Bounds from closed walks for the mass-imbalanced Hubbard model on a chain with four-rings, hexagons and six sites per cell at n = 1

Spin-½ electrons move on an infinite one-dimensional lattice with sites A, B, C, D, E and F in each cell. Each cell's bonds, with the far end's cell offset in brackets, are of three types:
  α: A–F, B–D, C–A(1), D–E(1)
  β: B–C, E–F
  γ: B–F, C–E
Coordination numbers are 2 for A and D, and 3 for B, C, E and F.

  H = Σ_bonds [−t↑ T↑_ij − t↓ T↓_ij] + Σ_sites U d_i,

with T↑_ij = c†_i↑ c_j↑ + h.c., T↓_ij = c†_i↓ c_j↓ + h.c., n_i = n_i↑ + n_i↓ and d_i = n_i↑ n_i↓. Here t↑ = 1, t↓ = 0.6 and U = 3. There is n = 1 electron per site, with any magnetization, and e is the ground-state energy per site. What do closed walks prove about e and ⟨d⟩?

Bounds are rounded outwards (lower ones down, upper ones up). Gaps come from the printed bounds, as does the percentage after “at least”, which is rounded down.

The Langer–Mattis bound. The lattice is bipartite, with A, B and E on one side and C, D and F on the other, so averaging over particle–hole conjugation makes every ⟨n_iσ⟩ = ½. Then b_iσ = (2n_i,−σ − 1)c_iσ has {b, b†} = 1 and ⟨{c, b†}⟩ = 0, so c and b obey Pauli's principle as two orbitals would. Since d = (c†b + b†c)/4 + n_σ/2, H is quadratic in them apart from U/4 per site, and a level ε of the spin-up hopping matrix gives the block [[ε, 15/32], [15/32, 0]] for spin up and 0.6 times that for spin down, with U shared in the ratio of the hoppings. Filling the negative levels gives
  e ≥ 0.75 − avg √(0.64ε² + 0.5625),
where avg is the mean over that matrix's spectrum. The Fermi sea of the mean hopping in a staggered magnetic field ±Δ has ⟨d_i⟩ = ¼ − m_i², m_i being its staggered shift of ⟨n_i↑⟩. With |U|m² ≥ 2Δm − Δ²/|U|,
  e ≤ 0.75 + Δ²/3 − avg √(0.64ε² + Δ²).

At wave number k the levels solve ε⁶ − 8ε⁴ + (12 − 8 cos k)ε² − 6 + 8 cos k − 2 cos 2k = 0. Let w count the walks of j steps to each site. Then Σw², averaged over the start, is M_2j = avg ε^2j.
  From A (and likewise D), by j:
    1: 1 on C(−1), F. Σw² = 2.
    2: 2 on A; 1 on B(−1), E(−1), B, E. Σw² = 8.
    3: 4 on C(−1), F; 2 on D(−1), F(−1), C; 1 on D(−2), D. Σw² = 46.
    4: 8 on B(−1), A, E; 7 on E(−1), B; 2 on A(−1), A(1); 1 on B(−2), E(1). Σw² = 300.
    5: 23 on C(−1), F; 17 on F(−1), C; 16 on D(−1); 8 on D(−2), D; 3 on C(−2), F(1); 1 on F(−2), C(1). Σw² = 2040.
    6: 56 on B(−1), E; 48 on E(−1), B; 46 on A; 20 on A(−1), A(1); 12 on B(−2), E(1); 4 on E(−2), B(1); 1 on A(−2), A(2). Σw² = 14118.
  From B (and likewise C, E and F), by j:
    1: 1 on C, D, F. Σw² = 3.
    2: 3 on B; 2 on E; 1 on A, A(1), E(1). Σw² = 16.
    3: 6 on C, F; 4 on D; 2 on D(−1), F(1); 1 on C(−1), C(1). Σw² = 98.
    4: 16 on B; 14 on E; 8 on A(1); 7 on A, E(1); 3 on B(−1), B(1); 1 on E(−1), A(2). Σw² = 634.
    5: 38 on C; 37 on F; 23 on D; 18 on F(1); 17 on D(−1); 11 on C(−1), C(1); 4 on F(−1); 3 on D(1); 1 on D(−2), F(2). Σw² = 4224.
    6: 98 on B; 92 on E; 56 on A(1); 52 on E(1); 48 on A; 32 on B(−1), B(1); 16 on E(−1); 12 on A(2); 4 on A(−1), E(2); 1 on B(−2), B(2). Σw² = 28694.
So M_2 = (2 × 2 + 4 × 3)/6 = 8/3, M_4 = (2 × 8 + 4 × 16)/6 = 40/3, M_6 = (2 × 46 + 4 × 98)/6 = 242/3, M_8 = (2 × 300 + 4 × 634)/6 = 1568/3, M_10 = 3496 and M_12 = 71506/3.

In x = ε², the square root has negative even derivatives and positive odd ones. So Gauss's quadrature overestimates its mean, and Radau's, with an extra node at x = 0, underestimates it.
  One Gauss node, at M_2: e ≥ 0.75 − √(0.64 × 8/3 + 0.5625) ≥ −0.7564.
  One Radau node, at M_4/M_2 = 5 with weight M_2²/M_4 = 8/15, and Δ = 1.1: 0.75 + 121/300 − (7/15) × 1.1 − (8/15)√(0.64 × 5 + 1.21) gives e ≤ −0.4800.
More nodes are zeros of the orthogonal polynomials P_(j+1) = εP_j − a_j P_(j−1), with a_j = 8/3, 7/3, 2.25, 107/84, 4871/2247, ≈2.2676. Numbers marked ≈ are rounded from exact fractions, which the later steps use. Each sum is of weight × square root, and its bound is certified from unrounded values.
  Gauss, to M_6: 4x² − 29x + 24 = 0 at 0.95281 and 6.29719; 0.67932 × 1.08273 + 0.32068 × 2.14306 ≈ 1.42276, so e ≥ −0.6728.
  Radau, to M_8, Δ = 1.06: 84x² − 716x + 1039 = 0 at 1.85467 and 6.66914; 0.24029 × 1.06000 + 0.49848 × 1.52006 + 0.26123 × 2.32204 ≈ 1.61901, so e ≤ −0.4944.
  Gauss, to M_10: 749x³ − 8008x² + 21036x − 9742 = 0 at 0.58714, 3.21586 and 6.88859; 0.51560 × 0.96864 + 0.26489 × 1.61884 + 0.21951 × 2.22962 ≈ 1.41767, so e ≥ −0.6677.
  Radau, to M_12, Δ = 1.05: 4871x³ − 63124x² + 230952x − 199975 = 0 at 1.25420, 4.62035 and 7.08459; 0.16417 × 1.05000 + 0.48302 × 1.38029 + 0.17801 × 2.01483 + 0.17480 × 2.37416 ≈ 1.61275, so e ≤ −0.4952.
Walks of 16 steps give −0.6666 ≤ e ≤ −0.4953, and of 24 or 32 steps give −0.6665 ≤ e ≤ −0.4953, in <0.1 s. By Radau's rule the lower formula is at most −0.6664.

Anderson's bound instead spreads one cell of H − μN over equivalent terms of an operator h on the sites B0 C0 D0 E0 F0 A1, numbered from 1, and takes its lowest level over all particle numbers. Sites are named by position, so B1 is site B of cell 1. The best weights, at μ = 1.5, round to
  h = −2.4(T↓_13 + T↓_26)/2 − 1.19 T↓_12 − 0.01 T↓_45 − 1.2(T↓_15 + T↓_24)/2 − 4(T↑_13 + T↑_26)/2 − 1.98 T↑_12 − 0.02 T↑_45 − 2(T↑_15 + T↑_24)/2 + 6(d_3 + d_6)/2 + 12.21(d_1 + d_2)/2 − 0.21(d_4 + d_5)/2 − 3(n_3 + n_6)/2 − 6.11(n_1 + n_2)/2 + 0.11(n_4 + n_5)/2.
With 0, 1, 2, … electrons the lowest levels are about 0.00, −6.07, −9.59, −11.99, −13.388, −13.400, −13.398, −13.396, −13.379, −11.98, −9.58, −6.07, 0.00. The proved minimum gives e ≥ [−13.4002 + 1.5 × 6]/6 ≥ −0.7334. A separate certificate, not shown, has less rounded coefficients, and its own minimum over all particle numbers gives −0.7330.
Below, U varies, and the best bounds' gap is relative to |upper bound|.
U | Langer–Mattis | cluster | upper bound | gap
0.75 | −0.9755 | −1.1303 | −0.9441 | 3.3%
1.5 | −0.8499 | −0.9765 | −0.7637 | 11%
3 | −0.6665 | −0.7330 | −0.4953 | 35%
6 | −0.4517 | −0.4481 | −0.2732 | 64%
12 | −0.2635 | −0.2370 | −0.1406 | 69%
The cluster is better at U = 6 and 12. At large U the two formulas tend to −(256/75)/|U| and −(128/75)/|U|.

At U = 3, a matrix-product state of bond dimension 100 improves the upper bound to −0.5742, so at least 46% of the gap between the two 32-step bounds lies on the upper side. Thus −0.6665 ≤ e ≤ −0.5742. The lower bound comes from walks of 32 steps, by a separate certificate that is not shown. Since e is concave in U with slope ⟨d⟩, the chord to U = 6 gives ⟨d⟩ ≥ (−0.4481 + 0.5742)/3 ≥ 0.042, and that to U = 0.75 gives ⟨d⟩ ≤ (−0.5742 + 0.9755)/2.25 ≤ 0.179. Uncertified, the lower formula's slope is 0.100, and the best trial state has 0.122.